A one-dimensional complex A₃B with contact forces

The real line holds three bosons A of mass 5 and charge −1 and one particle B of mass 4 and charge 6. H = Σpᵢ²/2mᵢ + Σgᵢⱼδ(xᵢ − xⱼ) over six pairs (ħ = 1), with the charges' products g(AA) = 1 and g(AB) = −6. Is A₃B stable, and where is the bottom E of its spectrum?

Decimal bounds, including those on the margin of stability, are rounded outwards (lower ones down, upper ones up). Percentages come from the printed bounds.

A pair of reduced mass μ has the cusp exp(−κ|x|), with κ = −μg: κ(AA) = −1 × 5/2 = −5/2 and κ(AB) = 6 × 20/9 = 40/3. So AB is bound at −½ × 40/3 × 6 = −40.

Hall–Post: the internal kinetic energy is the sum of the pairs' relative ones with weights (mᵢ + mⱼ)/19, and each weight divides that pair's energy. Dropping the AA repulsion leaves E ≥ −3 × 40/(9/19) = −760/3 ≥ −253.3334.

Barta: E is at least the least Hψ/ψ of any positive ψ. The product ψ of the six cusps cancels every δ, and decays in each gap at the rate a = Σκ of the pairs spanning it. With vᵢ = −∂ᵢ ln ψ/mᵢ, the two orderings up to reflection have
ordering | a | v | Hψ/ψ = −Σ½mv² | probability
AAAB | 25/3, 65/3, 40 | −5/3, −8/3, −11/3, 10 | −125/18 − 160/9 − 605/18 − 200 = −775/3 | 5/29
AABA | 25/3, 65/3, 25/3 | −5/3, −8/3, 10/3, 5/3 | −125/18 − 160/9 − 200/9 − 125/18 = −485/9 | 24/29
The least value, in AAAB, proves E ≥ −775/3 ≥ −258.3334. The probabilities go as 1/Πa, and averaging gives E ≤ −2585/29 ≤ −89.1379.

The v need not be a gradient. Squaring ∂ᵢ + mᵢvᵢ proves E ≥ −max Σ½mv² whenever the separation speeds of two neighbours, before and after their exchange, add up to at least −2g: −2 for AA and 12 for AB. The optimum rounds to this, with v reversed and negated in mirror images.
ordering | v | Σ½mv²
AAAB | −0.8, −1.8, −2.8, 6.73 | 119.8858
AABA | −2.76, −3.76, 2.24, 4.71 | 119.88345
In AABA, for instance, AA has 2 × (−1) = −2, AB has 6 + 6 = 12 with ABAA and BA has 2.47 + 9.53 = 12 with AAAB. Hence E ≥ −119.8858.

For an upper bound, let the rate in a gap depend freely on the two groups that it separates: a = 14.5 for A–A₂B, 33 for B–A₃ and 26 for A₂–AB.
ordering | probability | v | Σ½mv² | contacts Σga
AAAB | 0.3053 | −2.9, −2.3, −1.4, 8.25 | 175.3 | 14.5 + 26 − 198 = −157.5
AABA | 0.6947 | −2.9, −2.3, 2.875, 2.9 | 71.81 | 14.5 − 156 − 87 = −228.5
The unrounded entries give E ≤ −103.4348, and sums of 3, 8 and 24 such functions, with identical particles told apart and then symmetrized, give −106.7672, −107.7446 and −108.0598 (1.3 s).

Against E ≤ −108.0598, relative gaps are 134% for Hall–Post, 139% for Barta and 11% for the unrounded v, whose bound is −119.8844 (8 ms). Dropping the AA repulsion lowers that to −139.114. Uncertified, the optimum's multipliers (and the trial state) give probability 0.533 (0.646) to AABA and 0.467 (0.354) to AAAB, while ⟨δ⟩ is 5.08 (6.94) for AA and 14.17 (13.16) for AB.

The same bound on the fragments gives thresholds of at least −81.0484 for A + A₂B, −40 for A₂ + AB and 0 for B + A₃. So A₃B is stable, by at least 27.0114, or about 25% of |E|.